A lower bound worked in full for PNP⁻ with P1–N–P2 at 105°, (4e, 4o)

The model geometry is linear, with these bond lengths in Å: each P–N 1.58. From there the angle P1–N–P2 is set to 105°. H is the Coulomb Hamiltonian of 4 electrons in the 4 natural orbitals of a ¹A₁ CASSCF/cc-pVDZ solution, with 17 inner orbitals (7 a₁, 2 a₂, 1 b₁, 7 b₂) kept full.

Orbitals (C2v labels; main atomic weights):
1 (b₁): π(P–N); N 2p 61%, P 3p 38%
2 (a₁): in-plane π(P–N); N 2p 55%, P 3p 28%
3 (a₁): in-plane π*(P–N); P 3p 59%, N 2p 30%, non-valence 10%
4 (b₁): π*(P–N); P 3p 56%, N 2p 37%

With E_pq = Σ_σ a†_pσ a_qσ, and leaving out the constant energy of the nuclei and inner orbitals, H = Σ h_pq E_pq + ½ Σ (pq|rs)(E_pq E_rs − δ_qr E_ps). The integrals below, rounded to whole millihartrees (mEh), define this finite model, whose lower bounds say nothing about the continuum. Those not related to them by permutation symmetry are zero.
h₁₁ = −1614, h₂₂ = −1727, h₃₃ = −1229, h₄₄ = −1204, h₁₄ = −364, h₂₃ = 334
(11|11) = 458, (22|22) = 514, (33|33) = 458, (44|44) = 468, (11|22) = 436, (11|33) = 408, (11|44) = 449, (22|33) = 470, (22|44) = 444, (33|44) = 424
(12|12) = 24, (13|13) = 12, (14|14) = 129, (23|23) = 147, (24|24) = 31, (34|34) = 20
(11|14) = 122, (11|23) = −94, (12|13) = −6, (12|24) = 17, (12|34) = −19, (13|24) = −14, (13|34) = 7, (14|22) = 131, (14|23) = −107, (14|33) = 107, (14|44) = 137, (22|23) = −146, (23|33) = −116, (23|44) = −112, (24|34) = −13

Enclose its lowest singlet energy E by a trial state and a certificate short enough to check.

Energy bounds are rounded outwards (lower ones down, upper ones up), and floors on eigenvalues and the certificate's constant are rounded down. Gaps come from the printed energies.

The determinant Φ with occupations |2200⟩ has E₀ = 2h₁₁ + 2h₂₂ + (11|11) + (22|22) + 4(11|22) − 2(12|12) = −4014. These orthogonal functions have its spin:
E₃₂E₄₁Φ, with squared norm 4 and coupling to Φ −2(13|24) + 4(14|23) = −400
E₃₂²Φ/2, with coupling to Φ (23|23) = 147, lies −2h₂₂ + 2h₃₃ − (22|22) + (33|33) − 4(11|22) + 4(11|33) + 2(12|12) − 2(13|13) = 852 above it
E₄₁²Φ/2, with coupling to Φ (14|14) = 129
E₃₁²E₄₂²Φ/4, with coupling to Φ 0
On Φ and these, H − E₀ has the lower triangle [0; −400, 4414; 147, −390, 852; 129, −390, 0, 848; 0, −400, 129, 147, 1730]. The coefficients 1, 0.07, −0.14, −0.12, 0.03 give E ≤ −4014 − 65.65/1.0545 ≤ −4076.25. Full CI, which is numerically exact, gives E ≤ −4079.143, so the correlation energy E₀ − E is 65.143 mEh.

On 4 electrons, H is a sum over pairs of K = (h + h′)/3 + v, where h and h′ act on the pair's two electrons and v is their repulsion. A singlet has on average 3 singlet and 3 triplet pairs. Each costs at least K's lowest eigenvalue for its spin (the D condition). The normalized pair 11 has 2×(−1614)/3 + 458 = −618.0, and 12 has (−1614 − 1727)/3 + 436 ± 24. Here are K's blocks, as rounded lower triangles, each with a floor on its eigenvalues that was proved by exact elimination.
Singlet 11, 14, 22, 23, 33, 44: [−618.0; 0.9, −361.3; 24.0, 24.0, −637.3; −8.5, −33.0, −49.0, −368.3; 12.0, 9.9, 147.0, −6.6, −361.3; 129.0, 22.2, 31.0, −18.4, 20.0, −334.7] ≥ −710.0
Singlet 12, 13, 24, 34: [−653.7; 11.3, −527.7; 26.7, −126.0, −502.0; −121.0, −7.3, −13.7, −367.0] ≥ −704.6
Triplet 12, 13, 24, 34: [−701.7; 23.3, −551.7; 7.3, 88.0, −564.0; 93.0, 21.3, 12.3, −407.0] ≥ −730.3
Triplet 14, 23: [−619.3; −5.0, −662.3] ≥ −663.0
So E ≥ −3×710.0 − 3×730.3 = −4320.9, a gap of 371% of the correlation energy.

Holes give the Q condition. The full shell has the Fock elements F₁₁ = −1614 + 458 + 2×436 − 24 + 2×408 − 12 + 2×449 − 129 = 1265, F₂₂ = −1727 + 514 + 2×436 − 24 + 2×470 − 147 + 2×444 − 31 = 1285, F₃₃ = −1229 + 458 + 2×408 − 12 + 2×470 − 147 + 2×424 − 20 = 1654, F₄₄ = −1204 + 468 + 2×449 − 129 + 2×444 − 31 + 2×424 − 20 = 1718, F₁₄ = 347 and F₂₃ = −321, and the energy tr(h + F) = 148. Its 4 holes have −F for h and the same repulsion, and form 3 singlet and 3 triplet pairs.
Singlet 11, 14, 22, 23, 33, 44: [−385.3; 9.0, −416.3; 24.0, 24.0, −342.7; −8.5, −33.0, −55.2, −362.7; 12.0, 9.9, 147.0, −12.7, −644.7; 129.0, 30.2, 31.0, −18.4, 20.0, −677.3] ≥ −730.9
Singlet 12, 13, 24, 34: [−390.0; 7.0, −553.0; 32.3, −126.0, −526.0; −121.0, −1.7, −18.0, −680.0] ≥ −724.2
Triplet 12, 13, 24, 34: [−438.0; 19.0, −577.0; 1.7, 88.0, −588.0; 93.0, 15.7, 8.0, −720.0] ≥ −748.5
Triplet 14, 23: [−674.3; −5.0, −656.7] ≥ −675.7
So E ≥ 148 − 3×730.9 − 3×748.5 = −4290.2, a gap of 324%.

Subtracting squares first does better. Let γ_pq = ⟨E_pq⟩ and Γ_pq,rs = Σ_στ ⟨a†_pσ a†_qτ a_sτ a_rσ⟩ = Γ_qp,sr = Γ_rs,pq in a real state, so that ⟨H⟩ = Σ h_pq γ_pq + ½ Σ (pr|qs) Γ_pq,rs. ‖B‖² is ⟨B†B⟩ summed over any spin components, P†_pq = a†_p↑a†_q↓ + a†_q↑a†_p↓ (one term if p = q), and σ_pq = a†_p σ a_q with Pauli's matrices.
s₁ = ‖E₁₄ − 0.99E₂₃ − 0.29E₃₂ + 0.27E₄₁‖² = 0.0729γ₁₁ + 0.0841γ₂₂ + 0.9801γ₃₃ + γ₄₄ + 1.0729Γ₁₄,₄₁ + 1.0642Γ₂₃,₃₂ + 0.54Γ₁₁,₄₄ − 1.1146Γ₁₂,₄₃ − 2.1366Γ₁₃,₄₂ + 0.5742Γ₂₂,₃₃
s₂ = ‖P†₁₂ + 0.66P†₂₄ + 0.41P†₁₃ − 0.12P†₃₄‖² = 3.2362 − 1.1681γ₁₁ − 1.4356γ₂₂ − 0.1825γ₃₃ − 0.45γ₄₄ − 1.2216γ₁₄ − 0.6616γ₂₃ + Γ₁₂,₁₂ + Γ₁₂,₂₁ + 0.1681Γ₁₃,₁₃ + 0.1681Γ₁₃,₃₁ + 0.4356Γ₂₄,₂₄ + 0.4356Γ₂₄,₄₂ + 0.0144Γ₃₄,₃₄ + 0.0144Γ₃₄,₄₃ + 0.82Γ₁₂,₁₃ + 1.32Γ₁₂,₂₄ + 0.82Γ₁₂,₃₁ − 0.24Γ₁₂,₃₄ + 1.32Γ₁₂,₄₂ − 0.24Γ₁₂,₄₃ + 0.5412Γ₁₃,₂₄ − 0.0984Γ₁₃,₃₄ + 0.5412Γ₁₃,₄₂ − 0.0984Γ₁₃,₄₃ − 0.1584Γ₂₄,₃₄ − 0.1584Γ₂₄,₄₃
s₃ = ‖P†₂₂ − 0.47P†₂₃ + 0.17P†₁₄ + 0.15P†₃₃‖² = 1.5221 − 0.0289γ₁₁ − 1.2209γ₂₂ − 0.2434γ₃₃ − 0.0289γ₄₄ + 1.081γ₂₃ + 0.0289Γ₁₄,₁₄ + 0.0289Γ₁₄,₄₁ + 0.5Γ₂₂,₂₂ + 0.2209Γ₂₃,₂₃ + 0.2209Γ₂₃,₃₂ + 0.01125Γ₃₃,₃₃ + 0.34Γ₁₄,₂₂ − 0.1598Γ₁₄,₂₃ − 0.1598Γ₁₄,₃₂ + 0.051Γ₁₄,₃₃ − 0.94Γ₂₂,₂₃ + 0.15Γ₂₂,₃₃ − 0.141Γ₂₃,₃₃
s₄ = ‖P†₁₁ + 0.47P†₂₂ + 0.16P†₄₄ + 0.06P†₃₃‖² = 1.2501 − γ₁₁ − 0.2209γ₂₂ − 0.0036γ₃₃ − 0.0256γ₄₄ + 0.5Γ₁₁,₁₁ + 0.11045Γ₂₂,₂₂ + 0.0018Γ₃₃,₃₃ + 0.0128Γ₄₄,₄₄ + 0.47Γ₁₁,₂₂ + 0.06Γ₁₁,₃₃ + 0.16Γ₁₁,₄₄ + 0.0282Γ₂₂,₃₃ + 0.0752Γ₂₂,₄₄ + 0.0096Γ₃₃,₄₄
s₅ = ‖E₃₄ − 0.96E₂₁ − 0.62E₄₃ + 0.59E₁₂‖² = 0.9216γ₁₁ + 0.3481γ₂₂ + 0.3844γ₃₃ + γ₄₄ + 1.2697Γ₁₂,₂₁ + 1.3844Γ₃₄,₄₃ − 1.1328Γ₁₁,₂₂ − 2.6516Γ₁₃,₂₄ + 2.3704Γ₁₄,₂₃ − 1.24Γ₃₃,₄₄
s₆ = ‖E₁₃ + 0.68E₄₃ − 0.61E₁₂‖² = 0.3721γ₂₂ + 1.4624γ₃₃ − 1.22γ₂₃ + 0.3721Γ₁₂,₂₁ + Γ₁₃,₃₁ + 0.4624Γ₃₄,₄₃ − 1.22Γ₁₂,₃₁ − 0.8296Γ₁₃,₂₄ + 1.36Γ₁₃,₃₄
s₇ = ‖E₂₄ − 0.61E₁₃ + 0.05E₄₂‖² = 0.0025γ₂₂ + 0.3721γ₃₃ + γ₄₄ + 0.3721Γ₁₃,₃₁ + 1.0025Γ₂₄,₄₂ − 0.061Γ₁₂,₃₄ − 1.22Γ₁₄,₃₂ + 0.1Γ₂₂,₄₄
s₈ = ‖P†₁₁ + 0.7P†₁₄ − 0.69P†₂₃‖² = 2.9322 − 1.49γ₁₁ − 0.4761γ₂₂ − 0.4761γ₃₃ − 0.49γ₄₄ − 1.4γ₁₄ + 0.5Γ₁₁,₁₁ + 0.49Γ₁₄,₁₄ + 0.49Γ₁₄,₄₁ + 0.4761Γ₂₃,₂₃ + 0.4761Γ₂₃,₃₂ + 1.4Γ₁₁,₁₄ − 1.38Γ₁₁,₂₃ − 0.966Γ₁₄,₂₃ − 0.966Γ₁₄,₃₂
s₉ = ‖E₁₄ + E₂₃ − 0.03E₄₁ − 0.01E₃₂‖² = 0.0009γ₁₁ + 0.0001γ₂₂ + γ₃₃ + γ₄₄ + 1.0009Γ₁₄,₄₁ + 1.0001Γ₂₃,₃₂ − 0.06Γ₁₁,₄₄ − 0.08Γ₁₂,₄₃ + 2.0006Γ₁₃,₄₂ − 0.02Γ₂₂,₃₃
s₁₀ = ‖σ₂₃ − 0.7σ₁₄ − 0.17σ₃₂ + 0.12σ₄₁‖² = 0.0432γ₁₁ + 0.0867γ₂₂ + 3γ₃₃ + 1.47γ₄₄ − 1.0088Γ₁₄,₁₄ − 0.5044Γ₁₄,₄₁ − 2.0578Γ₂₃,₂₃ − 1.0289Γ₂₃,₃₂ + 0.504Γ₁₁,₄₄ − 0.956Γ₁₂,₃₄ − 0.478Γ₁₂,₄₃ + 2.8816Γ₁₃,₂₄ + 1.4408Γ₁₃,₄₂ + 1.02Γ₂₂,₃₃

In ⟨H⟩ − 172.3s₁ − 23s₂ − 85s₃ − 118s₄ − 29s₅ − 28.5s₆ − 64.2s₇ − 6.3s₈ − 49s₉ − 16s₁₀, these coefficients change:
constant: −3.2362×23 − 1.5221×85 − 1.2501×118 − 2.9322×6.3 ≥ −369.8
γ₁₁: −1614 − 0.0729×172.3 + 1.1681×23 + 0.0289×85 + 118 − 0.9216×29 + 1.49×6.3 − 0.0009×49 − 0.0432×16 ≈ −1497.31
γ₂₂: −1727 − 0.0841×172.3 + 1.4356×23 + 1.2209×85 + 0.2209×118 − 0.3481×29 − 0.3721×28.5 − 0.0025×64.2 + 0.4761×6.3 − 0.0001×49 − 0.0867×16 ≈ −1597.88
γ₃₃: −1229 − 0.9801×172.3 + 0.1825×23 + 0.2434×85 + 0.0036×118 − 0.3844×29 − 1.4624×28.5 − 0.3721×64.2 + 0.4761×6.3 − 49 − 3×16 ≈ −1543.28
γ₄₄: −1204 − 172.3 + 0.45×23 + 0.0289×85 + 0.0256×118 − 29 − 64.2 + 0.49×6.3 − 49 − 1.47×16 ≈ −1523.11
γ₁₄: −728 + 1.2216×23 + 1.4×6.3 ≈ −691.08
γ₂₃: 668 + 0.6616×23 − 1.081×85 + 1.22×28.5 ≈ 626.1
Γ₁₁,₁₁: 229 − 0.5×118 − 0.5×6.3 = 166.85
Γ₁₂,₁₂: 436 − 23 = 413
Γ₁₂,₂₁: 24 − 23 − 1.2697×29 − 0.3721×28.5 ≈ −46.43
Γ₁₃,₁₃: 408 − 0.1681×23 ≈ 404.13
Γ₁₃,₃₁: 12 − 0.1681×23 − 28.5 − 0.3721×64.2 ≈ −44.26
Γ₁₄,₁₄: 449 − 0.0289×85 − 0.49×6.3 + 1.0088×16 ≈ 459.6
Γ₁₄,₄₁: 129 − 1.0729×172.3 − 0.0289×85 − 0.49×6.3 − 1.0009×49 + 0.5044×16 ≈ −102.38
Γ₂₂,₂₂: 257 − 0.5×85 − 0.11045×118 ≈ 201.47
Γ₂₃,₂₃: 470 − 0.2209×85 − 0.4761×6.3 + 2.0578×16 ≈ 481.15
Γ₂₃,₃₂: 147 − 1.0642×172.3 − 0.2209×85 − 0.4761×6.3 − 1.0001×49 + 1.0289×16 ≈ −90.68
Γ₂₄,₂₄: 444 − 0.4356×23 ≈ 433.98
Γ₂₄,₄₂: 31 − 0.4356×23 − 1.0025×64.2 ≈ −43.38
Γ₃₃,₃₃: 229 − 0.01125×85 − 0.0018×118 ≈ 227.83
Γ₃₄,₃₄: 424 − 0.0144×23 ≈ 423.67
Γ₃₄,₄₃: 20 − 0.0144×23 − 1.3844×29 − 0.4624×28.5 ≈ −33.66
Γ₄₄,₄₄: 234 − 0.0128×118 ≈ 232.49
Γ₁₁,₁₄: 244 − 1.4×6.3 = 235.18
Γ₁₁,₂₂: 24 − 0.47×118 + 1.1328×29 ≈ 1.39
Γ₁₁,₂₃: −12 + 1.38×6.3 ≈ −3.31
Γ₁₁,₃₃: 12 − 0.06×118 = 4.92
Γ₁₁,₄₄: 129 − 0.54×172.3 − 0.16×118 + 0.06×49 − 0.504×16 ≈ 11.95
Γ₁₂,₁₃: −188 − 0.82×23 = −206.86
Γ₁₂,₂₄: 34 − 1.32×23 = 3.64
Γ₁₂,₃₁: −12 − 0.82×23 + 1.22×28.5 = 3.91
Γ₁₂,₃₄: −28 + 0.24×23 + 0.061×64.2 + 0.956×16 ≈ −3.27
Γ₁₂,₄₂: 262 − 1.32×23 = 231.64
Γ₁₂,₄₃: −214 + 1.1146×172.3 + 0.24×23 + 0.08×49 + 0.478×16 ≈ −4.87
Γ₁₃,₂₄: −38 − 0.5412×23 + 2.6516×29 + 0.8296×28.5 − 2.8816×16 ≈ 3.99
Γ₁₃,₃₄: 14 + 0.0984×23 − 1.36×28.5 ≈ −22.5
Γ₁₃,₄₂: −214 + 2.1366×172.3 − 0.5412×23 − 2.0006×49 − 1.4408×16 ≈ 20.61
Γ₁₃,₄₃: 214 + 0.0984×23 ≈ 216.26
Γ₁₄,₂₂: 34 − 0.34×85 = 5.1
Γ₁₄,₂₃: −38 + 0.1598×85 − 2.3704×29 + 0.966×6.3 ≈ −87.07
Γ₁₄,₃₂: −28 + 0.1598×85 + 1.22×64.2 + 0.966×6.3 ≈ 69.99
Γ₁₄,₃₃: 14 − 0.051×85 ≈ 9.67
Γ₂₂,₂₃: −292 + 0.94×85 = −212.1
Γ₂₂,₃₃: 147 − 0.5742×172.3 − 0.15×85 − 0.0282×118 + 0.02×49 − 1.02×16 ≈ 16.65
Γ₂₂,₄₄: 31 − 0.0752×118 − 0.1×64.2 ≈ 15.71
Γ₂₃,₃₃: −232 + 0.141×85 ≈ −220.02
Γ₂₄,₃₄: −224 + 0.1584×23 ≈ −220.36
Γ₂₄,₄₃: −26 + 0.1584×23 ≈ −22.36
Γ₃₃,₄₄: 20 − 0.0096×118 + 1.24×29 ≈ 54.83
Sharing each, unrounded, among its equal moments gives new integrals, and a new K.
Singlet 11, 14, 22, 23, 33, 44: [−664.51; 3.41, −649.59; 1.39, 3.61, −662.32; −2.34, −8.54, −2.40, −656.58; 4.92, 6.83, 16.65, −8.00, −573.19; 11.95, 30.86, 15.71, −18.38, 54.83, −550.42] ≥ −665.91
Singlet 12, 13, 24, 34: [−665.16; 2.88, −653.65; 2.46, 12.30, −649.73; −4.07, −18.30, −17.01, −632.12] ≥ −665.91
Triplet 12, 13, 24, 34: [−572.31; −1.03, −565.14; 1.18, −8.31, −562.97; 0.80, −4.20, 5.35, −564.80] ≥ −572.48
Triplet 14, 23: [−444.83; −78.53, −475.22] ≥ −540.02
So E ≥ −369.8 − 3×665.91 − 3×572.48 = −4084.97, a gap of 8.9%, and with the short trial state −4084.97 ≤ E ≤ −4076.25.

What each square buys, with the weights optimized afresh each time:
square | E ≥ with those up to it | E ≥ with all but it
s₁ | −4215.8 | −4278.4
s₂ | −4199.9 | −4126.7
s₃ | −4162.3 | −4132.9
s₄ | −4145.3 | −4140.8
s₅ | −4114.8 | −4113.5
s₆ | −4107.6 | −4108.1
s₇ | −4096.5 | −4099.7
s₈ | −4092.1 | −4088.2
s₉ | −4089.6 | −4092.0
s₁₀ | −4084.2 | −4089.6

A semidefinite program over all squares of aa, a†a† and a†a (DQG) certifies −4081.39 (a gap of 3.4%, in 0.02 s). Adding T1 and T2′, the sums of two squares of cubic operators whose three-electron terms cancel, gives −4079.536 (a gap of 0.60%, in 0.06 s).